Lower bounds from smaller clusters, for charges (−1, −1, −1, −1, +3) of masses (5, 5, 5, 3, 1) in a plane

Five point charges move in a continuous plane, with H = Σ pᵢ²/2mᵢ + Σᵢ<ⱼ qᵢqⱼ/rᵢⱼ and ħ = 1. Particles 1 to 5 have charges −1, −1, −1, −1, +3 and masses 5, 5, 5, 3, 1. E is the bottom of the spectrum, at zero total momentum. No exclusion principle is imposed, as if identical particles were bosons or all had different internal states. Labels such as 15 name groups of particles. Bound E by splitting H.

Bounds are rounded outwards (lower ones down, upper ones up). Gaps, and percentages of them, come from the printed numbers.

If H is split into pieces, E is at least the sum of their ground energies. An attraction −g/r with kinetic energy νk²/2, where the momentum k is conjugate to the separation, has the ground energy −2g²/ν. An isolated pair has ν = 1/mᵢ + 1/mⱼ:
attracting pairs | g | ν | energy alone
15, 25, 35 | 3 | 1.2 | −15
45 | 3 | 4/3 | −13.5

Drop the repulsions (12, 13, 14, 23, 24, 34) and divide each particle's kinetic energy equally among its attractions. Rounded down, the pairs get ν₁₅ = ν₂₅ = ν₃₅ = 0.45; ν₄₅ = 7/12, so E ≥ −2[3 × 9/0.45 + 9/(7/12)] ≥ −150.86. Better, particle 5 gives 0.29 to 15, 0.28 to 25, 0.28 to 35 and 0.15 to 45. Then ν₁₅ = 0.49; ν₂₅ = ν₃₅ = 0.48; ν₄₅ = 0.4833, and E ≥ −2[9/0.49 + 2 × 9/0.48 + 9/0.4833] ≥ −148.98.

At zero total momentum p₁ can be eliminated, and any combination Σcₙpₙ with cⱼ − cᵢ = 1 (and c₁ = 0) is conjugate to the separation of i and j. A semidefinite program picks
k₁₅ = 0.519p₂ + 0.519p₃ + 0.527p₄ + p₅, ν₁₅ = 0.74
k₂₅ = −0.519p₂ + 0.007p₄ + 0.481p₅, ν₂₅ = 0.74
k₃₅ = −0.519p₃ + 0.007p₄ + 0.481p₅, ν₃₅ = 0.74
k₄₅ = −0.627p₄ + 0.373p₅, ν₄₅ = 0.833
To three decimals, Σνk² is 0.399p₂² + 0.399p₃² + 0.533p₄² + 1.198p₅² + 0.399p₂·p₃ + 0.399p₂·p₄ + 0.399p₂·p₅ + 0.399p₃·p₄ + 0.399p₃·p₅ + 0.4p₄·p₅, and twice the kinetic energy is 0.4p₂² + 0.4p₃² + 0.533p₄² + 1.2p₅² + 0.4p₂·p₃ + 0.4p₂·p₄ + 0.4p₂·p₅ + 0.4p₃·p₄ + 0.4p₃·p₅ + 0.4p₄·p₅. Unrounded, the latter minus the former is positive semidefinite. So E ≥ −2[3 × 9/0.74 + 9/0.833] ≥ −94.59.

A triple can also keep part of a repulsion. Each takes a positive part of the kinetic form, which fixes its three ν (rounded here, with their shares of the isolated values; the rest of each is spent in triples that lack that pair). Its energy is at least inf (hφ)/φ for its Hamiltonian h and any φ > 0 (Barta). Here log φ is a polynomial of 255 terms in compactified distances, and Bernstein expansions verify the infimum. With optimized shares:
125 (and likewise 135, 235): potential −1.08/r₁₅ − 1.08/r₂₅ + 1/r₁₂, with ν₁₅ = 0.3559 (30%), ν₂₅ = 0.3559 (30%), ν₁₂ = 0.0719 (18%). Its pair 15 alone would have −6.555, and the triple is above −8.347.
145 (and likewise 245, 345): potential −0.84/r₁₅ − 1/r₄₅ + 1/r₁₄, with ν₁₅ = 0.2635 (22%), ν₄₅ = 0.3531 (26%), ν₁₄ = 0.0815 (15%). Its pair 45 alone would have −5.664, and the triple is above −6.337.
So E ≥ −3 × 8.347 − 3 × 6.337 ≥ −44.06.

From above, 300 correlated Gaussians give E ≤ −36.20, in ball arithmetic. Relative to that energy:
pieces | E ≥ | gap | seconds
pairs, equal shares | −150.86 | 317% | –
pairs, tuned shares | −148.98 | 312% | –
pairs, mixed momenta | −94.59 | 161% | 0.03
triples | −44.06 | 22% | 100
Thus −44.06 ≤ E ≤ −36.20, from the row for triples. Triples close 87% of the gap that pairs leave.

The rest is uncertified. The triples' own trial energies add up to −43.55, so up to about 6.5% of their gap comes from bounding them, and the rest from the splitting. With the repulsions dropped, the best triples would give about −90.5. In the Gaussian state the repulsion is 17.3 (12, 13, 23) and 13.2 (14, 24, 34), or 52% of the pairs' gap of 58.39. Each triple's mean in that state exceeds its bound. The last column is the loss, relative to |E|, of the best splitting without that triple and its copies.
triple | mean | excess, over all copies | loss without it
125 (×3) | −7.015 | 3.996 | 67%
145 (×3) | −5.055 | 3.846 | 52%

The relaxations' optimal ⟨1/r⟩, beside the Gaussian state's:
pairs | coupling | pairs' optimum | triples' optimum | Gaussians
12, 13, 23 | +1 | dropped | 4.6 | 5.75
14, 24, 34 | +1 | dropped | 3.8 | 4.41
15, 25, 35 | −3 | 16.2 | 9.8 | 9.23
45 | −3 | 14.4 | 8.0 | 6.62